Delsarte–Yudin bounds for 116 axes on ℝP³ with the Yukawa repulsion exp(−3r)/r

N = 116 undirected axes in ℝ⁴ act as classical particles. Two at an angle θ have the distance r = sin θ. (As unit quaternions they are orientations of a rigid body, and θ is half the rotation angle.) The energy E sums exp(−3r)/r over all 6670 pairs, and E₀ is its minimum.

Bounds are rounded outwards (lower ones down, upper ones up). Gaps come from the printed bounds, and shares of the gap are rounded so that they add up.

Write exp(−3r)/r as f(t), with t = cos²θ. The zonal polynomials of ℝP³ are P₁ = (4t − 1)/3, P₂ = (16t² − 12t + 1)/5, P₃ = (64t³ − 80t² + 24t − 1)/7, P₄ = (256t⁴ − 448t³ + 240t² − 40t + 1)/9, P₅ = (1024t⁵ − 2304t⁴ + 1792t³ − 560t² + 60t − 1)/11, P₆ = (4096t⁶ − 11264t⁵ + 11520t⁴ − 5376t³ + 1120t² − 84t + 1)/13, … By the addition theorem, each structure factor S_k = 1 + (1/58) Σ_pairs P_k(t) is a sum of squares. For h = Σ c_k P_k,
E = 6728 c₀ − 58 h(1) + Σ_pairs (f − h) + 58 Σ_(k≥1) c_k S_k,
so E₀ ≥ 6728 c₀ − 58 h(1) if h ≤ f and c₁, c₂, … ≥ 0.

Where should h touch f? The uniform moments are ⟨t^j⟩ = 1/4, 1/8, 5/64, 7/128, 21/512, 33/1024, 429/16384, … If S₁ to S_m vanished, a particle's 115 partners would have Σ t^j = 116⟨t^j⟩ − 1 = 28, 27/2, 129/16, 171/32, 481/128, 701/256, 8345/4096, … up to j = m. Rule m, the Gauss or Radau quadrature for these sums, puts w partners at each root t of a polynomial. As f's derivatives are nonnegative, its Hermite interpolant there is an h ≤ f. Each has c_k ≥ 0, and proves E₀ ≥ 58 Σ w f. The last column is the rule's own 1 + Σ w P_(m+1)(t), which no real configuration can make negative. All entries are calculated from the unrounded t and w.
m | polynomial | t (w) | f(t) | lower bound | S_(m+1)
1 | 115t − 28 | 0.243 (115) | 0.08460 | 564 | −21
2 | t(56t − 27) | 0 (56.93), 0.482 (58.07) | 0.04979, 0.1604 | 704 | −14
3 | 424t² − 303t + 24 | 0.091 (82.05), 0.624 (32.95) | 0.06002, 0.2590 | 780.5 | −9.8
4 | t(128t² − 120t + 21) | 0 (37.29), 0.233 (56.72), 0.705 (20.99) | 0.04979, 0.08248, 0.3604 | 817.9 | −6.6
5 | 1296t³ − 1480t² + 402t − 15 | 0.044 (59.76), 0.350 (40.08), 0.748 (15.16) | 0.05446, 0.1104, 0.4417 | 833.68 | −3.5
6 | t(240t³ − 312t² + 110t − 9) | 0 (25.78), 0.117 (45.73), 0.418 (30.63), 0.765 (12.86) | 0.04979, 0.06354, 0.1328, 0.4815 | 838.12 | 0.52
At m = 7, 2048t⁴ − 2576t³ + 840t² − 50t − 1 has a root outside (0, 1). Rule 6 has S₈ = 8.3, S₉ = −4.5, S₁₀ = 1.1, S₁₁ = 0.92, S₁₂ = 1.1.

For an explicit h of degree 5, round the nodes to 0.05, 0.05, 0.35, 0.35, 0.75, 0.75 (doubled where h is tangent). Calculated unrounded and shown to 6 decimals, f's divided differences are
order 0: 0.055112, 0.055112, 0.11044, 0.11044, 0.44626, 0.44626
order 1: 0.113821, 0.184426, 0.290429, 0.839552, 2.231302
order 2: 0.235349, 0.353342, 1.372807, 3.479375
order 3: 0.393309, 1.456378, 5.266421
order 4: 1.51867, 5.442918
order 5: 5.606069
h = 0.055112 + 0.113821(t − 0.05) + 0.235349(t − 0.05)² + 0.393309(t − 0.05)²(t − 0.35) + 1.51867(t − 0.05)²(t − 0.35)² + 5.606069(t − 0.05)²(t − 0.35)²(t − 0.75)
= 0.048842 + 0.144355t − 0.543872t² + 3.635198t³ − 7.170736t⁴ + 5.606069t⁵
= 0.138734 + 0.461202 P₁ + 0.501974 P₂ + 0.366372 P₃ + 0.191353 P₄ + 0.060221 P₅.
Here f − h = (t − 0.05)²(t − 0.35)²(t − 0.75)² f⁽⁶⁾(ξ)/720 ≥ 0, h(1) = 1.719856 and E₀ ≥ 833.6.

Rule 6 violates S₉ ≥ 0. Linear programs go further, with h ≤ f proved in interval arithmetic.
degree | k > 6 held at S_k ≈ 0 | nearest shells t (w) with w ≥ 0.01, uncertified | lower bound | next S_k ≤ −0.002 (k ≤ 22) | seconds
9 | 9 | 0.146 (38.42), 0.43 (28.53), 0.767 (12.59) | 838.45 | S₁₀ = −3.5 | 0.06
10 | 9, 10 | 0.22 (22.98), 0.45 (24.44), 0.769 (12.25) | 838.79 | S₁₁ = −2.2 | 0.06
11 | 9, 10, 11 | 0.297 (18.35), 0.473 (19.34), 0.77 (12) | 838.99 | S₁₂ = −0.15 | 0.07
12 | 9, 10, 11, 12 | 0.301 (18.16), 0.474 (18.99), 0.77 (11.99) | 839.00 | S₁₄ = −0.71 | 0.07
22 | 9, 10, 11, 14, 17, 18 | 0.311 (17.61), 0.477 (18.36), 0.771 (11.98) | 839.01 | – | 0.1

The best of 815 numerical descents has, numerically, 23 kinds of site, with t from 0 to 0.811. Its verified energy gives 839.01 ≤ E₀ ≤ 840.18. Random positions average 1065.4, so the correlation energy (the amount that the upper bound saves) is 225.2. Relative to the correlation energy, the gap is 123% at degree 1, 60% at 2, 27% at 3, 9.9% at 4, 2.9% at 5, 0.91% at 6, 0.77% at 9, 0.62% at 10, 0.53% at 11, 0.52% at 12 and 0.52% at 22.

Of the remaining gap of 1.17, Σ (f − h) supplies 64.9% (all shares are uncertified, and from unrounded values). Here the trial's pairs are assigned to the relaxed optimum's nearest shell in t:
r | partners, relaxed | partners, trial | share of gap
0.479 | 12.0 | 12.55 | 57.5%
0.723 | 18.4 | 17.79 | 6.6%
0.830 | 17.6 | 17.5 | 0.7%
0.928 | 18.9 | 16.69 | 0.1%
0.953 | 17.0 | 17.43 | under 0.1%
0.992 | 21.8 | 19.86 | under 0.1%
1.000 | 9.27 | 13.17 | under 0.1%
The S_k supply 35.1%, with 6.9% from those that the next table leaves out. Forbidding P_k at degree 22 adds the last column to the relative gap. A 0 means zero within the solvers' tolerance.
k | c_k | relaxed S_k | trial S_k | share of gap | loss
1 | 0.482 | 0 | 7.2×10⁻⁵ | 0.2% | 203%
2 | 0.544 | 0 | 0.00029 | 0.8% | 107%
4 | 0.255 | 0 | 0.0020 | 2.6% | 22%
5 | 0.113 | 0 | 0.0045 | 2.6% | 8.9%
6 | 0.0299 | 0 | 0.048 | 7.1% | 1.8%
7 | 0 | 1.9 | 2.4 | 0% | 0
8 | 0 | 4.1 | 2.9 | 0% | 0
9 | 0.00550 | 0 | 0.38 | 10.5% | 0.29%
10 | 0.00554 | 0 | 0.16 | 4.4% | 0.23%

No slack term can exceed the gap, so a ground state has every r ≥ 0.2 (by interval bounds on the last f − h; the trial's least is 0.435) and S₁ ≤ 1.17/(58c₁) ≤ 0.042.